A particle on a tree of eight sites with two leads

A particle hops with amplitude −1 along the bonds 1–2, 2–3, 2–4, 4–5, 4–6, 6–7, 6–8, and along semi-infinite chains: one at site 3 and one at site 4. The graph's sites have energies ε, and the chains' sites 0. Is the bottom of the spectrum, E₀, a bound state below the band edge −2?
  (a) ε = (0, 0, 0, 0, 0, 0, 0, 0)
  (b) ε = (0, 0, 0, 1, 1, 0, 1, 1)
  (c) ε = (0, 0, 0, 0, 0, 1, 0, 0)
  (d) ε = (0, 0, 0, 0, 0, 0, 1, 1)

Bounds are rounded outwards (lower ones down, upper ones up). Percentages come from the rounded numbers as printed.

(a) No hopping is positive, so for any positive ψ, H minus the ratios Hψ/ψ is a sum of squares. The least ratio is therefore a lower bound, even if ψ is not normalizable. Let ψ change by a factor x with each step out along a chain, where the ratio is then −x − 1/x. With x = 6/11 and ψ = (9, 21, 12, 29, 13, 19, 8, 8), Hψ on the graph is
  −21, −9 − 12 − 29 = −50, −21 − 72/11 = −303/11, −21 − 13 − 19 − 174/11 = −757/11, −29, −29 − 8 − 8 = −45, −19, −19
The least ratio is −50/21 there and −157/66 outside, so E₀ ≥ −50/21 ≥ −2.3810.

For an upper bound, take x = 5/9 and ψ = (2, 5, 3, 7, 3, 5, 2, 2). A chain at site i has the amplitudes ψᵢx, ψᵢx², …, which add ψᵢ²x²/(1 − x²) to the squared norm and −2ψᵢ²x/(1 − x²) to the energy. Over the chains Σψᵢ² = 58, so ⟨H⟩ = [−2(10 + 15 + 35 + 21 + 35 + 10 + 10) − 58·(45/28)]/[129 + 58·(25/56)] ≤ −2.3578. As that is below −2, the particle binds.

Hence −2.3810 ≤ E₀ ≤ −2.3578, a gap of 6.5% of the trial state's binding energy (2.3578 − 2 = 0.3578). Numerically (uncertified) E₀ ≈ −2.3605, so the lower bound has 88% of the slack.

(b) With x = 7/9 and ψ = (13, 26, 20, 21, 7, 15, 5, 5), Hψ is
  −26, −13 − 20 − 21 = −54, −26 − 140/9 = −374/9, 21 − 26 − 7 − 15 − 49/3 = −130/3, 7 − 21 = −14, −21 − 5 − 5 = −31, 5 − 15 = −10, 5 − 15 = −10
The least ratio is −187/90 there and −130/63 outside, so E₀ ≥ −187/90 ≥ −2.0778.

For an upper bound, take x = 3/4 and ψ = (4, 8, 6, 6, 2, 4, 1, 1). Over the chains Σψᵢ² = 72, so ⟨H⟩ = [−2(32 + 48 + 48 + 12 + 24 + 4 + 4) + 36 + 4 + 1 + 1 − 72·(24/7)]/[174 + 72·(9/7)] = −1921/933 ≤ −2.0589. As that is below −2, the particle binds.

Hence −2.0778 ≤ E₀ ≤ −2.0589, a gap of 32% of the trial state's binding energy (2.0589 − 2 = 0.0589). Numerically E₀ ≈ −2.0632, so the lower bound has 77% of the slack.

(c) With x = 3/5 and ψ = (9, 20, 12, 25, 11, 11, 5, 5), Hψ is
  −20, −9 − 12 − 25 = −46, −20 − 36/5 = −136/5, −20 − 11 − 11 − 15 = −57, −25, 11 − 25 − 5 − 5 = −24, −11, −11
The least ratio is −23/10 there and −34/15 outside, so E₀ ≥ −23/10 = −2.3.

For an upper bound, take x = 3/5 and ψ = (3, 7, 4, 9, 4, 4, 2, 2). Over the chains Σψᵢ² = 97, so ⟨H⟩ = [−2(21 + 28 + 63 + 36 + 36 + 8 + 8) + 16 − 97·(15/8)]/[195 + 97·(9/16)] = −3018/1331 ≤ −2.2674. As that is below −2, the particle binds.

Hence −2.3 ≤ E₀ ≤ −2.2674, a gap of 12% of the trial state's binding energy (2.2674 − 2 = 0.2674). Numerically E₀ ≈ −2.2698, so the lower bound has 93% of the slack.

(d) With x = 5/9 and ψ = (9, 21, 12, 28, 12, 17, 6, 6), Hψ is
  −21, −9 − 12 − 28 = −49, −21 − 20/3 = −83/3, −21 − 12 − 17 − 140/9 = −590/9, −28, −28 − 6 − 6 = −40, 6 − 17 = −11, 6 − 17 = −11
The least ratio is −40/17 there and −106/45 outside, so E₀ ≥ −106/45 ≥ −2.3556.

For an upper bound, take x = 4/7 and ψ = (2, 5, 3, 7, 3, 4, 1, 1). Over the chains Σψᵢ² = 58, so ⟨H⟩ = [−2(10 + 15 + 35 + 21 + 28 + 4 + 4) + 1 + 1 − 58·(56/33)]/[114 + 58·(16/33)] = −5452/2345 ≤ −2.3249. As that is below −2, the particle binds.

Hence −2.3556 ≤ E₀ ≤ −2.3249, a gap of 9.4% of the trial state's binding energy (2.3249 − 2 = 0.3249). Numerically E₀ ≈ −2.3282, so the lower bound has 89% of the slack.